Grand potential of free fermions on the martini lattice with two types of bond at T = 1/2

The infinite martini lattice has sites A, B, C and D in each cell (r₁,r₂). With a bare letter meaning cell 0, the bonds of type 1 are the translates of A–B, A–C and B–C; those of type 2 are the translates of A–D(0,−1), B–D(−1,0) and C–D. Spinless fermions hop with the one-particle matrix h, whose elements are −2 on type 1 and −1 on type 2, with site energies 1 on A, B, C and −1 on D measured from the chemical potential. With Boltzmann's constant 1, bound W = 1/4 − T ln 2 − Ω, where Ω is the grand potential per site.

Bounds are rounded outwards (lower ones down, upper ones up), and the gaps between them come from the printed numbers.

Over h's eigenvalues ε, Ω = ⟨ε⟩/2 − T⟨ln 2cosh(ε/2T)⟩. So W is the mean of g(x) = (1/2) ln cosh(√x) over the spectrum of x = h². As a sum of T ln(1 + x/ν²) over Matsubara frequencies ν, g has derivatives of alternating sign. The largest absolute row sum of h is 6, so x ≤ 36.

Summing the squares in a row of hᵏ gives the diagonal of h²ᵏ.
At A, B and C, h²: 2×2² + 2×1² = 10; h⁴: 10² + 2×2² + 2×1² = 110; h⁶: 2×22² + 12² + 10² + 10×2² + 2×1² = 1254; h⁸: 110² + 2×28² + 2×21² + 10×4² + 4×2² = 14726.
At D, h²: 4×1² = 4; h⁴: 4² + 6×2² = 40; h⁶: 3×12² + 4² + 12×2² = 496; h⁸: 40² + 6×28² + 6×4² + 12×2² = 6448.

For k = 0, 1, …, the moments mₖ = ⟨xᵏ⟩ begin 1, 17/2, 185/2, 2129/2, 25313/2, 309377/2, 3876641/2, 49682657/2. The means of (36 − x)xᵏ begin 55/2, 427/2, 4531/2, 51331/2, 601891/2, 7260931/2.

A Gauss, Radau or Lobatto rule replaces the spectrum by a few weighted nodes with the same moments up to order K, fixing none, one or both ends of x's range as nodes. The others are the roots of a polynomial that is orthogonal under the weight which vanishes at those ends. The rule integrates a Hermite interpolant of g, whose remainder has one sign, so rules with a node at 0 give lower bounds and the others upper bounds.
K = 1: Lobatto gives (55/72) g(0) + (17/72) g(36), so W ≥ 0.626.
   Gauss gives g(17/2), so W ≤ 1.113.
K = 2: Radau gives (81/370) g(0) + (289/370) g(185/17), so W ≥ 1.018.
   Radau gives 0.9739 g(427/55) + (81/3106) g(36) ≈ 1.0211 + 0.0692, so W ≤ 1.091.
K = 3: Lobatto gives 0.2050 g(0) + 0.7925 g(4531/427) + (82/32523) g(36) ≈ 0 + 1.0167 + 0.0067, so W ≥ 1.023.
   Gauss, from the roots of 27x² − 371x + 656, gives 0.32975 g(2.0844) + 0.67025 g(11.656) ≈ 0.133 + 0.912, so W ≤ 1.045.
K = 4: Radau, from the roots of 82x² − 1519x + 6261, gives (623/4174) g(0) + 0.32440 g(6.1906) + 0.526338 g(12.3338) ≈ 0 + 0.29226 + 0.74206, so W ≥ 1.0343.
   Radau, from the roots of 5573x² − 74039x + 115698, gives 0.3089 g(1.809) + 0.690711 g(11.4763) + 0.0004000 g(36) ≈ 0.1108 + 0.9310 + 0.0011, so W ≤ 1.0429.
K = 5: Lobatto, from the roots of 57849x² − 1017779x + 3845690, gives 0.140977 g(0) + 0.286992 g(5.49434) + 0.571949 g(12.0994) + 8.17094×10⁻⁵ g(36) ≈ 0 + 0.2382 + 0.7968 + 0.0002, so W ≥ 1.0352.
   Gauss, from the roots of 89x³ − 2135x² + 13478x − 11816, gives 0.238619 g(1.04086) + 0.500325 g(9.44938) + 0.261056 g(13.4985) ≈ 0.053602 + 0.596130 + 0.389173, so W ≤ 1.0390.
K = 6: Radau, from the roots of 10339x³ − 267733x² + 1930894x − 2877820, gives 0.07807 g(0) + 0.183750 g(2.00432) + 0.544585 g(9.99014) + 0.1935996 g(13.90098) ≈ 0 + 0.071649 + 0.672390 + 0.293868, so W ≥ 1.03790.
   Radau, from the roots of 813232x³ − 19173487x² + 118704565x − 101014390, gives 0.23528 g(1.0081) + 0.472668 g(9.25390) + 0.2920456 g(13.31489) + 6.506×10⁻⁶ g(36) ≈ 0.051393 + 0.555657 + 0.431714 + 0.000017, so W ≤ 1.03879.

Gaps are relative to the last row's midpoint, W ≈ 1.04, and some odd K are skipped.
K | W ≥ | W ≤ | gap/W
6 | 1.03790 | 1.03879 | 0.086%
7 | 1.03800 | 1.03843 | 0.041%
8 | 1.03817 | 1.03838 | 0.020%
10 | 1.038211 | 1.038231 | 0.0019%
12 | 1.0382200 | 1.0382235 | 0.00034%
14 | 1.03822056 | 1.03822116 | 5.8×10⁻⁵%
These rules and 20 exact moments took 0.2 s. The high-temperature series begins 17/8 − 185/48 + 2129/180 − 430321/10080 ≈ −32.59, with growing terms. Over a range of T, K = 8 gives:
T | W ≥ | W ≤
2 | 0.480485 | 0.480486
1 | 0.779730 | 0.779733
1/2 | 1.03817 | 1.03838
1/4 | 1.1937 | 1.1962
1/8 | 1.2750 | 1.2814

Now reverse the hopping's sign on the B–C and C–D bonds.
At A, B and C, h²: 2×2² + 2×1² = 10; h⁴: 10² + 2×8² + 2×2² + 2×1² = 238; h⁶: 2×46² + 42² + 12² + 2×6² + 8×2² + 2×1² = 6246.
At D, h²: 4×1² = 4; h⁴: 4² + 6×2² = 40; h⁶: 3×12² + 6×6² + 4² + 6×2² = 688.
The moments become 1, 17/2, 377/2, 9713/2, 258785/2, 6964577/2, …, first differing at m₂. With the same K for both models, it takes K = 2 to prove that this raises Ω, by W ≤ 0.956 against the old bound, W ≥ 1.018.